Ising model on the close-packed bilayer, with J₁, J₁′, J₂, J₄ and h

The infinite close-packed bilayer consists of the integer points (x, y, z) with z = 0 or 1 and x − y ≡ z mod 3, with metric R² = x² + xy + y² + 2z². Each site has a spin σ = ±1, and H = Σ J σᵢσⱼ − Σ h σᵢ, counting each pair once, with couplings labelled by symmetry class.

class | R² | example | pairs per site
1 | 3 | (0,0,0) to (1,1,0), Δz = 0 | 3
1′ | 3 | (0,0,0) to (1,0,1), Δz = ±1 | 3/2
2 | 6 | (0,0,0) to (0,2,1) | 3/2
4 | 12 | (0,0,0) to (2,2,0) | 3

Bound the ground-state energy per site, E₀, for (J₁, J₁′, J₂, J₄, h) = (4, −3, 1, 2, 30), (3, 2, 2, 1, 1), (12, 8, −1, −3, 43), (4, −1, 1, −1, 23), (6, −6, 3, 1, 13) and (−20, 11, −13, 18, 20).

With spatial averages M = ⟨σ⟩ and C = ⟨σᵢσⱼ⟩, the energy per site is E = 3J₁C₁ + (3/2)J₁′C₁′ + (3/2)J₂C₂ + 3J₄C₄ − hM. An inequality that holds in every state of a small cluster can be averaged over all the cluster's symmetry images. That makes it a linear constraint on these moments in any configuration, periodic or not. Below, a, b, c, … are the values on a cluster's sites, in order, and brackets give the classes of their pairs. Each step adds a constraint that the last optimum violates, and minimizes E again. The steps were picked from a wider search, with the final certificate known.

For (4, −3, 1, 2, 30), E = −30M + 12C₁ − (9/2)C₁′ + (3/2)C₂ + 6C₄. Term by term, E ≥ −54 at the moments (M, C₁, C₁′, C₂, C₄) = (1, −1, 1, −1, −1).
On the pair a (0,0,0), b (1,1,0) [in class 1], L₁ = ⟨(1−a)(1−b)⟩ = 1 − 2M + C₁ ≥ 0. It was −2 at the last optimum; now linear programming gives E ≥ −30 at (1, 1, 1, −1, −1).
On (0,0,0), (2,2,0) [in class 4], L₂ = ⟨(1−a)(1−b)⟩ = 1 − 2M + C₄ ≥ 0. It was −2; now E ≥ −24 at (0, −1, 1, −1, −1).
On the equilateral triangle a (0,0,0), b (1,1,0), c (1,0,1) [ab in class 1; ac, bc in 1′], ⟨(a+b−c)²⟩ = 3 + 2C₁ − 4C₁′ ≥ 1, as the sum is odd, so L₃ = 1 + C₁ − 2C₁′ ≥ 0. It was −2; now E ≥ −39/2 at (0, −1, 0, −1, −1).
On (0,0,0), (2,2,0), (−2,4,0) [all pairs in class 4], (a+b+c)² ≥ 1 gives L₄ = 1 + 3C₄ ≥ 0. It was −2; now E ≥ −19 at (1/3, −1/3, 1/3, −1, −1/3).
On (0,0,0), (0,2,1) [in class 2], L₅ = ⟨(1−a)(1−b)⟩ = 1 − 2M + C₂ ≥ 0. It was −2/3; now E ≥ −18 at (1/3, −1/3, 1/3, −1/3, −1/3).
On the regular tetrahedron a (2,−1,0), b (0,0,0), c (1,1,0), d (1,0,1) [ab, ac, bc in 1; ad, bd, cd in 1′], ⟨(a+b+c−d−1)²⟩ = 5 − 4M + 6C₁ − 6C₁′ ≥ 1, so L₆ = 2 − 2M + 3C₁ − 3C₁′ ≥ 0. It was −2/3; now E ≥ −17 at (1/3, −1/3, 1/9, −1/3, −1/3).
On the tetrahedron a (1,−2,0), b (3,0,0), c (−1,2,0), d (1,0,1) [ad, bd, cd in 2; ab, ac, bc in 4], ⟨(a+b+c+d−1)²⟩ = 5 − 8M + 6C₂ + 6C₄ ≥ 1, so L₇ = 2 − 4M + 3C₂ + 3C₄ ≥ 0. It was −4/3; now E ≥ −33/2 at (1/2, 0, 1/3, 0, 0).
The certificate is E + 33/2 = (15/2)L₁ + (39/8)L₂ + (3/8)L₅ + (3/2)L₆ + (3/8)L₇, in which no term is negative. From above, a search of periodic cells suggests σ = −1 only where x + y + 4z ≡ 0, 3 mod 8 (16-site cell). Per cell 24 of 48, 8 of 24, 12 of 24 and 24 of 48 pairs are antiparallel, which matches the optimum, so E₀ = −33/2.
Relative to the ordering energy (a uniformly random configuration’s energy minus this one’s), 33/2, the gap went 227%, 82%, 45%, 18%, 15%, 9.1%, 3.0%, 0, and dropping one constraint reopens it to 82% (L₁), 39% (L₂), 3.0% (L₅), 5.1% (L₆) or 3.0% (L₇). For general couplings the multipliers are (6J₁ + 3J₁′)/2 on L₁, (6J₄ + 3h − 18J₁ − 6J₁′ − 9J₂)/8 on L₂, (3J₂ + 3h − 18J₁ − 6J₁′ − 18J₄)/8 on L₅, −J₁′/2 on L₆ and (6J₁ + 2J₁′ + 3J₂ + 6J₄ − h)/8 on L₇. Varying h alone, the proof holds for 29 ≤ h ≤ 33. Below 29 the structure is beaten by σ = −1 only where x ≡ 0 mod 3 (6-site cell), with moments (1/3, −1/3, 1/9, 1/9, −1/3). Above 33 it is beaten by σ = +1 everywhere, with moments (1, 1, 1, 1, 1).

For (3, 2, 2, 1, 1), E = −M + 9C₁ + 3C₁′ + 3C₂ + 3C₄. With L₁ to L₇, E ≥ −31/2 at (−1/2, −1, −1, −1, −1/3).
On (0,0,0), (1,1,0), (−1,2,0) [all pairs in class 1], (a+b+c)² ≥ 1 gives L₈ = 1 + 3C₁ ≥ 0. It was −2; now E ≥ −19/2 at (−1/2, −1/3, −1, −1, −1/3).
On (0,0,0), (1,1,0), (0,2,1) [ab in 1; bc in 1′; ac in 2], (a+b+c)² ≥ 1 gives L₉ = 1 + C₁ + C₁′ + C₂ ≥ 0. It was −4/3; now E ≥ −19/3 at (1/3, −1/3, −1, 1/3, −1/3).
On (0,0,0), (1,0,1) [in class 1′], L₁₀ = ⟨(1−a)(1−b)⟩ = 1 − 2M + C₁′ ≥ 0. It was −2/3; now E ≥ −31/5 at (1/5, −1/3, −3/5, −1/15, −1/3).
On a (0,0,0), b (1,1,0), c (−1,2,0), d (1,0,1), e (0,2,1) [ab, ac, bc, de in 1; ad, bd, be, ce in 1′; ae, cd in 2], ⟨(a+b+c+d+e)²⟩ = 5 + 8C₁ + 8C₁′ + 4C₂ ≥ 1, so L₁₁ = 1 + 2C₁ + 2C₁′ + C₂ ≥ 0. It was −14/15; now E ≥ −11/2 at (−1/2, −1/3, 1/3, −1, −1/3).
On (0,0,0), (2,2,0), (0,2,1) [ac, bc in 2; ab in 4], (a+b+c)² ≥ 1 gives L₁₂ = 1 + 2C₂ + C₄ ≥ 0. It was −4/3; now E ≥ −5 at (0, −1/3, 0, −1/3, −1/3).
The certificate is E + 5 = (5/8)L₄ + (1/4)L₇ + 2L₈ + (3/2)L₁₁ + (3/8)L₁₂. Take σ = −1 only where x + y + 4z ≡ 0, 1, 3, 6 mod 8 (16-site cell). Per cell 32 of 48, 12 of 24, 16 of 24 and 32 of 48 pairs are antiparallel, which matches the optimum, so E₀ = −5.
Relative to the ordering energy, 5, the gap went 210%, 90%, 27%, 24%, 10%, 0, and dropping one constraint reopens it to 25% (L₄), 6.7% (L₇), 30% (L₈), 24% (L₁₁) or 10% (L₁₂). The simpler choice of σ = −1 only where 2y + z ≡ 0, 1, 2 mod 7 (14-site cell) has moments (1/7, −1/3, 1/21, −1/7, −1/3), so the certificate's nonzero terms are L₁₁ = 2/7 and L₁₂ = 8/21, and it lies (3/2)·(2/7) + (3/8)·(8/21) = 4/7 above the lower bound.

For (12, 8, −1, −3, 43), E = −43M + 36C₁ + 12C₁′ − (3/2)C₂ − 9C₄. With L₁ to L₁₂, E ≥ −245/6 at (1/3, −1/3, −1/3, 1, 1).
On the sites of L₆, ⟨(a+b+c+d−1)²⟩ = 5 − 8M + 6C₁ + 6C₁′ ≥ 1, so L₁₃ = 2 − 4M + 3C₁ + 3C₁′ ≥ 0. It was −4/3; now E ≥ −71/2 at (1/3, −1/3, 1/9, 1, 1).
On the tetrahedron a (0,0,0), b (1,1,0), c (−1,2,0), d (1,0,1) [ab, ac, bc in 1; ad, bd in 1′; cd in 2], ⟨(a+b+c−d−1)²⟩ = 5 − 4M + 6C₁ − 4C₁′ − 2C₂ ≥ 1, so L₁₄ = 2 − 2M + 3C₁ − 2C₁′ − C₂ ≥ 0. It was −8/9; now E ≥ −205/6 at (1/3, −1/3, 1/9, 1/9, 1).
On a (0,0,0), b (1,1,0), c (−1,2,0), d (2,2,0), e (0,3,0) [ab, ac, bc, bd, be, ce, de in 1; ae, cd in a further class 3, with R² = 9; ad in 4], ⟨(b+c+2d+2e−a−2)²⟩ = 15 − 20M + 18C₁ − 4C₄ ≥ 1, so L₁₅ = 7 − 10M + 9C₁ − 2C₄ ≥ 0. It was −4/3; now E ≥ −32 at (1/2, 0, 0, 1, 1).
The certificate is E + 32 = (15/8)L₁ + 5L₁₃ + (3/2)L₁₄ + (13/8)L₁₅ + (23/4)(1 − C₄). Take σ = −1 only at (0,0,0), (0,2,1), with periods (2,2,0), (−2,4,0) (8-site cell). Per cell 12 of 24, 6 of 12, 0 of 12 and 0 of 24 pairs are antiparallel, which matches the optimum, so E₀ = −32.
Relative to the ordering energy, 32, the gap went 28%, 11%, 6.8%, 0, and dropping one constraint reopens it to 20% (L₁₃) or 6.8% (L₁₅). Dropping just L₁ or L₁₄ costs nothing. As C₂ = 1 − L₁ − (2/3)L₁₃ − L₁₄ + (2/3)L₁₅ − (4/3)(1 − C₄), and C₂ ≤ 1 always, any configuration within ε of E₀ has 1 − (2/3)ε ≤ C₂ ≤ 1.

For (4, −1, 1, −1, 23), E = −23M + 12C₁ − (3/2)C₁′ + (3/2)C₂ − 3C₄. With L₁ to L₁₅, E ≥ −15 at (1/2, 0, 1/3, 0, 1).
The certificate is E + 15 = (33/4)L₁ + (3/2)L₅ + (1/2)L₆ + (1/4)L₁₅ + (5/2)(1 − C₄). Take σ = −1 only at (0,0,0), (1,0,1), with periods (2,2,0), (−2,4,0) (8-site cell). Per cell 12 of 24, 4 of 12, 6 of 12 and 0 of 24 pairs are antiparallel, which matches the optimum, so E₀ = −15.
Relative to the ordering energy, 15, dropping one constraint reopens the gap to 10% (L₁), 10% (L₅), 1.7% (L₆) or 2.2% (L₁₅). For general couplings the multipliers are (9h − 30J₁ − 6J₁′ − 27J₂)/8 on L₁, 3J₂/2 on L₅, −J₁′/2 on L₆, (6J₁ + 2J₁′ + 3J₂ − h)/8 on L₁₅ and (h − 6J₁ − 2J₁′ − 3J₂ − 12J₄)/4 on (1 − C₄). Varying h alone, the proof holds for 47/3 ≤ h ≤ 25. Above 25 the structure is beaten by σ = +1 everywhere, with moments (1, 1, 1, 1, 1).

For (6, −6, 3, 1, 13), E = −13M + 18C₁ − 9C₁′ + (9/2)C₂ + 3C₄. With L₁ to L₁₅, E ≥ −25/2 at (1/3, −1/3, 1/9, −1/3, 1/9).
On a (0,0,0), b (1,1,0), c (2,2,0), d (0,2,1) [ab, bc in 1; bd in 1′; ad, cd in 2; ac in 4], ⟨(a+b+c+d−1)²⟩ = 5 − 8M + 4C₁ + 2C₁′ + 4C₂ + 2C₄ ≥ 1, so L₁₆ = 2 − 4M + 2C₁ + C₁′ + 2C₂ + C₄ ≥ 0. It was −4/9; now E ≥ −171/14 at (1/7, −1/3, 5/21, −11/21, 1/21).
On a (0,0,0), b (1,1,0), c (−1,2,0), d (2,2,0), e (0,3,0), f (1,0,1), g (2,1,1), add these lines, whose means follow the arrows:
  −(c + e + f + g) → −4M
  2fg + ab + bd + ce → 5C₁
  −(af + bf + bg + dg) → −4C₁′
  cf + eg → 2C₂
  ad → C₄
  cg + ef − (ag + df) → 0, in a further class 3′, with R² = 9
Over 2⁷ states the least sum is −4, so L₁₇ = 4 − 4M + 5C₁ − 4C₁′ + 2C₂ + C₄ ≥ 0. It was −4/21; now E ≥ −121/10 at (1/5, −1/3, 1/5, −1/3, −1/15).
The certificate is E + 121/10 = (5/2)L₆ + (1/2)L₇ + (19/10)L₈ + (9/10)L₁₆ + (3/5)L₁₇. Take σ = −1 only where x + y − z ≡ 0, 2 mod 5 (10-site cell). Per cell 20 of 30, 6 of 15, 10 of 15 and 16 of 30 pairs are antiparallel, which matches the optimum, so E₀ = −121/10.
Relative to the ordering energy, 121/10, the gap went 3.3%, 0.94%, 0, and dropping one constraint reopens it to 4.7% (L₆), 1.7% (L₇), 7.8% (L₈), 3.3% (L₁₆) or 0.94% (L₁₇). For general couplings the multipliers are (4J₄ + h − 4J₂)/2 on L₆, (4J₄ − J₂)/2 on L₇, (10J₁ + 3J₁′ − 5J₂ + 18J₄ − 2h)/10 on L₈, (3J₁′ − 12J₄ + 3h)/10 on L₁₆ and (15J₂ − 3J₁′ − 18J₄ − 3h)/10 on L₁₇. Varying h alone, the proof holds for 10 ≤ h ≤ 15. Below 10 the structure is beaten by σ = −1 only where y ≡ 0, 1 mod 4 (8-site cell), with moments (0, −1/3, 1/3, −1/3, −1/3). Above 15 it is beaten by σ = −1 only where x ≡ 0 mod 3 (6-site cell), with moments (1/3, −1/3, 1/9, 1/9, −1/3).

For (−20, 11, −13, 18, 20), E = −20M − 60C₁ + (33/2)C₁′ − (39/2)C₂ + 54C₄. With L₁ to L₁₇, E ≥ −114 at (0, 1, −1, 1, −1/3).
On (0,0,0), (1,1,0), (2,2,0) [ab, bc in 1; ac in 4], (a−b+c)² ≥ 1 gives L₁₈ = 1 − 2C₁ + C₄ ≥ 0. It was −4/3; now E ≥ −74 at (0, 1/3, −1, 1, −1/3).
On the sites of L₁₂, (a+b−c)² ≥ 1 gives L₁₉ = 1 − 2C₂ + C₄ ≥ 0. It was −4/3; now E ≥ −61 at (0, 1/3, −1, 1/3, −1/3).
On the sites of L₉, (b+c−a)² ≥ 1 gives L₂₀ = 1 − C₁ + C₁′ − C₂ ≥ 0. It was −2/3; now E ≥ −170/3 at (1/3, 1/3, −1/3, 1/3, −1/3).
On a (1,−2,0), b (2,−1,0), c (0,0,0), d (3,0,0), e (−2,1,0), f (1,1,0), g (−1,2,0), k (0,3,0), l (1,0,1), add:
  −(a + d + e + k) → −4M
  −(ab + bc + bd + bf + ce + eg + fk + gk) − 2cf − 3(ac + cg + df + fg) → −22C₁
  2(cl + fl) → 4C₁′
  −4(al + dl + gl) → −12C₂
  5(ad + ag + dg) + be + bk + ek → 18C₄
  ck + ef − (af + cd) → 0, in class 3
Over 2⁹ states the least sum is −16, so L₂₁ = 8 − 2M − 11C₁ + 2C₁′ − 6C₂ + 9C₄ ≥ 0. It was −2; now E ≥ −772/15 at (2/15, 1/3, −11/15, −1/15, −1/3).
On the sites of L₃, (a+b+c)² ≥ 1 gives L₂₂ = 1 + C₁ + 2C₁′ ≥ 0. It was −2/15; now E ≥ −205/4 at (1/6, 1/3, −2/3, −1/18, −1/3).
On a (1,−2,0), b (2,−1,0), c (0,0,0), d (3,0,0), e (1,1,0), f (−1,2,0), g (2,−2,1), k (1,0,1), l (4,0,1), m (0,2,1), add:
  −(a + f + g + m) − 2(d + l) → −8M
  −(ab + ac + bd + be + cf + de + ef + gk + km) → −9C₁
  2(ck + dl) + bg + em → 6C₁′
  −(ak + cg + cm + fk) → −4C₂
  2(ad + af + df + gl + gm + lm) → 12C₄
Over 2¹⁰ states the least sum is −11, so L₂₃ = 11 − 8M − 9C₁ + 6C₁′ − 4C₂ + 12C₄ ≥ 0. It was −10/9; now E ≥ −49 at (0, 1/3, −2/3, 0, −1/3).
The certificate is E + 49 = (27/40)L₄ + (423/40)L₁₈ + (19/10)L₂₁ + (11/40)L₂₂ + (81/40)L₂₃. Take σ = −1 only where x − y + z ≡ 0, 1 mod 4 (8-site cell). Per cell 8 of 24, 10 of 12, 6 of 12 and 16 of 24 pairs are antiparallel, which matches the optimum, so E₀ = −49.
Relative to the ordering energy, 49, the gap went 133%, 51%, 24%, 16%, 5.0%, 4.6%, 0, and dropping one constraint reopens it to 1.7% (L₄), 13% (L₁₈), 5.4% (L₂₁) or 4.6% (L₂₃). Dropping just L₂₂ costs nothing. As M = (1/5)L₄ + (3/10)L₁₈ + (1/10)L₂₁ + (7/20)L₂₂ − (3/20)L₂₃, any configuration within ε of E₀ has −(2/27)ε ≤ M ≤ (14/11)ε.

The searches whose results were kept took 1 s.